The occupation of π₅ in benzonitrile from energy bounds alone

Benzonitrile, C₇H₅N, is the planar ring C(CN)–CH–CH–CH–CH–CH, numbered 1 to 6 in that order, with C7–N8 on C1. The ring atoms lie on a circle in the yz plane, with z pointing from its centre to C1 and numbers increasing from +z towards +y, and outside bonds are radial. Its bonds, and their symmetric copies, are C1–C2 = 1.41, C2–C3 = 1.40, C3–C4 = 1.40, C1–C7 = 1.44, C7–N8 = 1.16 and C–H = 1.09 Å. Ĥ is the Coulomb Hamiltonian of 8 π electrons (46 more are frozen) in 8 orbitals: π₁² π₂² π₃² π₄² of Hartree–Fock (RHF) in cc-pVDZ, and the 4 virtual π combinations closest to the STO-3G space. Its rounded integrals define a finite-basis problem, not the continuum one. Energies are in mEh, with totals counted from E(RHF) = −322.461 Eh. The Fock levels are π₁ −548 (24% on C1), π₂ −478 (34% on N8), π₃ −362, π₄ −355 (29% on C1), π₅ 165 (26% on C4), π₆ 212, π₇ 349 (31% on C7) and π₈ 465 (23% on C1). Percentages are uncertified weights of orbitals on atoms and, below, of vectors in excitations i → a of the RHF determinant (only the largest are listed).

ψ is the lowest of 924 ¹A₁ states (in C₂v), and A is the occupation of π₅, the number of electrons in that orbital. Operators are projected on these states. Enclose ⟨A⟩ in ψ from the concavity of the lowest energy of Ĥ + λA, using a sharp floor under the second level and these trial states, found anew at each λ in fixed orbitals: configuration interaction truncated by excitation rank. Bounds are rounded outwards. Widths are taken from the printed bounds; other table entries, intermediate steps and diagnostics use unrounded values.

As exceptions, the worked example's bounds on ⟨A⟩, its δ, each λ* and ratios quoted in the text come from the printed numbers. The Ritz bound U is rounded up, and Temple's L down.

The RHF value is 0. A's spectrum lies between A₋ = 0 and A₊ = 2. With ψ as a trial state, the lowest ¹A₁ level of Ĥ + λA obeys E₀(λ) ≤ E₀(0) + λ⟨A⟩. So ⟨A⟩ is enclosed by a Ritz bound U ≥ E₀(0) and Temple's L = E − σ²/(β − E) ≤ E₀(±λ), where E and σ are a trial state's mean energy and spread. β is the second level (at λ = 0, 20% π₂ → π₅) rounded down, and is proved by an untimed Cholesky factorization after lifting the lowest state. λ is in mEh.

CISDT (299 functions) has U = −86.4. At λ = 1000, L = −60.20 − 71.933²/(340 + 60.20) ≈ −73.2, so ⟨A⟩ ≥ (−73.2 + 86.4)/1000 ≈ 0.01. At λ = −100, L = −95.51 − 108.55²/(142 + 95.51) ≈ −145.2, so ⟨A⟩ ≤ (−86.4 + 145.2)/100 ≈ 0.59.
λ | E | σ | β | L | ⟨A⟩
−500 | −524.8 | 178 | −439 | −893.3 | ≤ 1.62
−200 | −112.7 | 129 | 2 | −256.8 | ≤ 0.86
−100 | −95.5 | 109 | 142 | −145.2 | ≤ 0.59
−50 | −90.4 | 103 | 205 | −126.3 | ≤ 0.80
−20 | −87.9 | 100 | 238 | −118.7 | ≤ 1.62
0 | −86.4 | 98.5 | 257 | −114.7 | –
200 | −75.9 | 87.4 | 321 | −95.2 | ≥ −0.05
500 | −67.5 | 78.9 | 332 | −83.1 | ≥ 0.00
1000 | −60.2 | 71.9 | 340 | −73.2 | ≥ 0.01
2000 | −53.7 | 66.1 | 347 | −64.6 | ≥ 0.01

Summed over excited states, the uncertified curvature −E₀″(0) is χ = 2×0.0880²/360 (61% π₄ → π₅) + 2×0.110²/510 (19% π₃ π₄ → π₅ π₆) + 2×0.141²/527 (17% π₄² → π₅²) + 2×0.0990²/552 (8.4% π₂ π₃ → π₆ π₇) + … ≈ 0.000385. If the uncertainty δ = U − L(0) = 28.3 and χ stayed constant, ±λ would give a width of 2δ/λ + χλ, which is least, 0.30, at λ* = √(56.6/0.000385) ≈ 380. At the two best λ, though, E − L is 13 and 50. Of the actual 0.58, rounding aside, about 73% comes from the errors of L, 15% from curvature and the rest from the error of U. Upper bounds E cannot replace L: doing so at λ = ±50 would claim [0.0657, 0.0802], and miss the true 0.0891.

For each trial space, trying round λ in a range set by λ*, the excitation gap and A's spread, and with the width in units of 0.0891, the distance from RHF's 0 to the uncertified true 0.0891:
trial | dimension | ms each | δ | λ* | best λ tried | lower | upper | width
RHF | 1 | <0.1 | 290 | 1200 | 2000, −100 | A₋ | A₊ | 22
CISD | 87 | 1 | 31 | 400 | 1000, −100 | 0.01 | 0.64 | 7.1
CISDT | 299 | 8 | 28 | 380 | 1000, −100 | 0.01 | 0.59 | 6.5
CISDTQ | 625 | 49 | 1.5 | 88 | 100, −50 | 0.063 | 0.140 | 0.86
CISDTQ5 | 837 | 120 | 1.1 | 76 | 100, −50 | 0.065 | 0.130 | 0.73
CISDTQ56 | 913 | 130 | 0.012 | 7.9 | ±10 | 0.0861 | 0.0924 | 0.071

From CISDT to CISDTQ56, δ shrinks 2300-fold and the width 92-fold. The largest changes of occupation from RHF are π₂ −0.052, π₃ −0.078, π₄ −0.083, π₅ +0.089 and π₆ +0.079 (uncertified).